Lehmann's and Ritz's bounds from two functions for a linear rotor in an axial field

(a) A linear rotor has H = L² + V with V = −(1/4) cos θ + 4 cos³θ, in units of its rotational constant. E₀ < E₁ < … are its levels with L_z = 1. Enclose E₀ and E₁ with 2 × 2 matrices.
(b) As in (a), with V = −4 cos θ + 4 cos³θ.

Bounds, including those on roots, are rounded outwards (lower ones down, upper ones up). Percentage gaps come from the rounded numbers as printed.

(a) Writing ψ = f(θ) sin θ e^(iϕ) turns H into −∇² + V on f, where ∇²f = f″ + 3f′ cot θ, with weight sin³θ, and V gains the constant 2. With c = cos θ ∈ [−1, 1] and the constant 2 included, V = 4c³ − c/4 + 2.

Without V, level n is n(n + 3). Since
  V + 7/4 = 4c³ − c/4 + 15/4 = (c + 1)[4(c − 1/2)² + 11/4] ≥ 0
min–max gives E₂ ≥ 10 − 7/4 = 33/4.

Put K = H − 33/4, and take χ₁ = 1 and χ₂ = c. Then Kχ₁ = 4c³ − c/4 − 25/4 and Kχ₂ = 4c⁴ − c²/4 − 9c/4. Averaging over the normalized measure, ⟨cⁿ⁺²⟩/⟨cⁿ⟩ = (n + 1)/(n + 5) and odd moments vanish, so ⟨c²⟩ = 1/5, ⟨c⁴⟩ = 3/35, ⟨c⁶⟩ = 1/21 and ⟨c⁸⟩ = 1/33. Then
  A₁₁ = (χ₁, Kχ₁) = ⟨4c³ − c/4 − 25/4⟩ = −25/4
  A₁₂ = (χ₁, Kχ₂) = ⟨4c⁴ − c²/4 − 9c/4⟩ = 12/35 − 1/20 = 41/140
  A₂₂ = (χ₂, Kχ₂) = ⟨4c⁵ − c³/4 − 9c²/4⟩ = −9/20
  B₁₁ = (Kχ₁, Kχ₁) = ⟨16c⁶ − 2c⁴ − 50c³ + c²/16 + 25c/8 + 625/16⟩ = 16/21 − 6/35 + 1/80 + 625/16 = 33319/840
  B₁₂ = (Kχ₁, Kχ₂) = ⟨16c⁷ − 2c⁵ − 34c⁴ + c³/16 + 17c²/8 + 225c/16⟩ = −102/35 + 17/40 = −697/280
  B₂₂ = (Kχ₂, Kχ₂) = ⟨16c⁸ − 2c⁶ − 18c⁵ + c⁴/16 + 9c³/8 + 81c²/16⟩ = 16/33 − 2/21 + 3/560 + 81/80 = 867/616
and the overlaps are S = [[1, 0], [0, 1/5]]. A is negative definite, with determinant 13361/4900.

Write E = 33/4 − s. Ritz's det(A + sS) = 0 is 980s² − 8330s + 13361 = 0, with roots of at least 6.354 and 2.145. Lehmann's det(B + sA) = 0 is 293942s² − 2715280s + 5350257 = 0, with roots of at most 6.389 and 2.85. The latter is Ritz's method for 1/K on the vectors Kχ, and gives lower bounds on E₀ and E₁, since K has no third negative level.

So 1.861 ≤ E₀ ≤ 1.896 and 5.400 ≤ E₁ ≤ 6.105, gaps of 0.88% and 18% of the numerical spacing. The uncertified numerical values are 1.8812 and 5.8805.

(b) With c = cos θ ∈ [−1, 1] and the constant 2 included, V = 4c³ − 4c + 2.

Without V, level n is n(n + 3). Since
  V − 2/5 = 4c³ − 4c + 8/5 = (c − 3/5)²(4c + 22/5) + (2/5)(c − 1/5)² ≥ 0
min–max gives E₂ ≥ 10 + 2/5 = 52/5.

Put K = H − 52/5, and take χ₁ = 1 and χ₂ = c. Then Kχ₁ = 4c³ − 4c − 42/5 and Kχ₂ = 4c⁴ − 4c² − 22c/5. Averaging over the normalized measure, ⟨cⁿ⁺²⟩/⟨cⁿ⟩ = (n + 1)/(n + 5) and odd moments vanish, so ⟨c²⟩ = 1/5, ⟨c⁴⟩ = 3/35, ⟨c⁶⟩ = 1/21 and ⟨c⁸⟩ = 1/33. Then
  A₁₁ = (χ₁, Kχ₁) = ⟨4c³ − 4c − 42/5⟩ = −42/5
  A₁₂ = (χ₁, Kχ₂) = ⟨4c⁴ − 4c² − 22c/5⟩ = 12/35 − 4/5 = −16/35
  A₂₂ = (χ₂, Kχ₂) = ⟨4c⁵ − 4c³ − 22c²/5⟩ = −22/25
  B₁₁ = (Kχ₁, Kχ₁) = ⟨16c⁶ − 32c⁴ − 336c³/5 + 16c² + 336c/5 + 1764/25⟩ = 16/21 − 96/35 + 16/5 + 1764/25 = 37684/525
  B₁₂ = (Kχ₁, Kχ₂) = ⟨16c⁷ − 32c⁵ − 256c⁴/5 + 16c³ + 256c²/5 + 924c/25⟩ = −768/175 + 256/25 = 1024/175
  B₂₂ = (Kχ₂, Kχ₂) = ⟨16c⁸ − 32c⁶ − 176c⁵/5 + 16c⁴ + 176c³/5 + 484c²/25⟩ = 16/33 − 32/21 + 48/35 + 484/125 = 40468/9625
and the overlaps are S = [[1, 0], [0, 1/5]]. A is negative definite, with determinant 43996/6125.

Write E = 52/5 − s. Ritz's det(A + sS) = 0 is 1225s² − 15680s + 43996 = 0, with roots of at least 8.646 and 4.1539. Lehmann's det(B + sA) = 0 is 9074175s² − 117653440s + 337995268 = 0, with roots of at most 8.6692 and 4.2967.

So 1.7308 ≤ E₀ ≤ 1.7540 and 6.1033 ≤ E₁ ≤ 6.2461, gaps of 0.52% and 3.2% of the numerical spacing. The uncertified numerical values are 1.74255 and 6.17018.